13 strictly correlated electrons in a power-law dot

In the continuous plane, 13 electrons have a density ρ ∝ (1 + r²/4)⁻⁴. Pairs at distance d repel with w = exp(−d/2)/d. V is the least mean repulsion of any plan, a joint distribution of the 13 positions with density ρ.

Bounds on V are rounded outwards (lower ones down, upper ones up), and percentages come from the printed numbers unless stated otherwise.

A first bound uses only ∫r²ρ = 13·2 = 26. As Σ_{i<j} d² = 13Σ|r_i|² − |Σr_i|², the mean d² of the 78 pairs is at most (1/6)·26 ≈ 4.33, and since w is falling and convex in d², V is at least 78 times w at that d²: V ≥ 13.2.

Upper bounds. The mean number N(r) within r is 1, 2, … at r = 0.329, 0.479, 0.605, 0.722, 0.838, 0.957, 1.08, 1.22, 1.39, 1.59, 1.86, 2.32. Cut ρ into 2600 thin annuli of equal weight, deal them into 200 equally likely configurations, optimize each one's angles and rotate it at random. Placing electrons at N(r) = t, 1 + t, 2 + t, … for 0 < t < 1 gives V ≤ 29.910, the zigzag t, 2 − t, 2 + t, 4 − t, 4 + t, … gives 29.795, and annealing the deal gives 29.739 (30 s).

Lower bounds. Suppose w ≥ g = u(r) + u(r′) + Σ_{l≤L} K_l(r, r′) cos lθ at all radii and mutual angles θ, where each kernel K_l is positive semidefinite. Summed over all pairs and self-pairs, its term is a sum of squared multipole moments, which average at least those of ρ (zero for l > 0). So V ≥ 12∫ρu + ½∬ρρK₀ − ½Σ∫ρK_l(r, r). A semidefinite program finds g in 20 radial splines, and interval arithmetic checks it everywhere, lowering it slightly where needed. Gaps to the best plan are relative to its repulsion:
L | unknowns | V ≥ | gap | time | g at r = r′ = 1
0 | 210 | 16.967 | 43% | 5 s | 0.184
1 | 420 | 25.085 | 16% | 11 s | 0.344 + 0.234 cos θ
2 | 630 | 28.146 | 5.4% | 13 s | 0.451 + 0.389 cos θ + 0.122 cos 2θ
3 | 840 | 29.262 | 1.6% | 15 s | 0.522 + 0.497 cos θ + 0.203 cos 2θ + 0.062 cos 3θ
4 | 1050 | 29.601 | 0.46% | 15 s | 0.566 + 0.565 cos θ + 0.256 cos 2θ + 0.101 cos 3θ + 0.029 cos 4θ
6 | 1470 | 29.677 | 0.21% | 33 s | 0.588 + 0.602 cos θ + 0.286 cos 2θ + 0.124 cos 3θ + 0.045 cos 4θ + 0.011 cos 5θ
8 | 1890 | 29.679 | 0.20% | 51 s | 0.588 + 0.601 cos θ + 0.286 cos 2θ + 0.124 cos 3θ + 0.045 cos 4θ + 0.011 cos 5θ
Terms of g under 0.0005 in size are left out.

So 29.679 ≤ V ≤ 29.739. What follows is uncertified. In the best plan, multipole fluctuations account for 4% of the unrounded gap (l = 0), 15% (l = 1), 9% (l = 2), 3% (l = 3) and 2% (l = 4). The rest is any other l, w − g on the plan's pairs, and discretization.

The bound's derivative approximates the Kantorovich potential v = δV/δρ; a trap −v would balance the repulsion. The last three columns are averages over the best plan, for an electron at r and for the count within r:
r | N(r) | ρ | v − v(3.5) | outward force | distance to nearest neighbour | count's variance
0.14 | 0.19 | 3.0 | 8.47 | 1.4 | 0.60 | 0.2
0.25 | 0.59 | 2.9 | 8.25 | 2.5 | 0.60 | 0.2
0.47 | 1.94 | 2.5 | 7.50 | 4.1 | 0.62 | 0.5
0.63 | 3.21 | 2.1 | 6.78 | 4.8 | 0.64 | 0.5
0.78 | 4.50 | 1.8 | 6.04 | 5.1 | 0.67 | 0.8
0.94 | 5.86 | 1.4 | 5.24 | 5.0 | 0.73 | 0.4
1.1 | 7.12 | 1.1 | 4.48 | 4.6 | 0.77 | 0.5
1.3 | 8.48 | 0.76 | 3.62 | 3.9 | 0.88 | 0.8
1.5 | 9.59 | 0.52 | 2.90 | 3.3 | 0.99 | 0.7
1.9 | 11.11 | 0.24 | 1.81 | 2.2 | 1.2 | 0.6
2.7 | 12.42 | 0.049 | 0.580 | 1.0 | 1.8 | 0.2
3.5 | 12.81 | 0.011 | 0 | 0.50 | 2.5 | 0.2

How closely the rounded series for g follow w at r = r′ = 1 (rounded and not yet lowered, they can slightly exceed it):
θ | w | L = 1 | L = 2 | L = 4 | L = 8
15° | 3.362 | 0.570 | 0.932 | 1.419 | 1.529
30° | 1.491 | 0.547 | 0.849 | 1.169 | 1.219
45° | 0.891 | 0.509 | 0.726 | 0.865 | 0.873
60° | 0.607 | 0.461 | 0.585 | 0.605 | 0.605
75° | 0.447 | 0.405 | 0.446 | 0.434 | 0.441
90° | 0.349 | 0.344 | 0.329 | 0.339 | 0.347
105° | 0.285 | 0.283 | 0.245 | 0.284 | 0.284
120° | 0.243 | 0.227 | 0.196 | 0.242 | 0.241
150° | 0.197 | 0.141 | 0.175 | 0.190 | 0.198
180° | 0.184 | 0.110 | 0.184 | 0.185 | 0.183

Each program's dual is a relaxed pair distribution. In any plan 13 + 2⟨Σ_{i<j} cos lθ⟩ is a mean square, but these distributions need to keep it nonnegative only for l ≤ L:
l | L = 1 | L = 2 | L = 4 | L = 8 | plan
1 | 0.1 | 0.4 | 0.4 | 0.1 | 0.3
2 | −134 | 0.4 | 1.7 | 2.0 | 1.5
3 | 44 | −118 | 0.4 | 0.3 | 1.0
4 | 145 | 61 | 9 | 10 | 8
5 | −36 | 14 | −53 | 3 | 4
6 | −93 | 103 | 73 | 4 | 6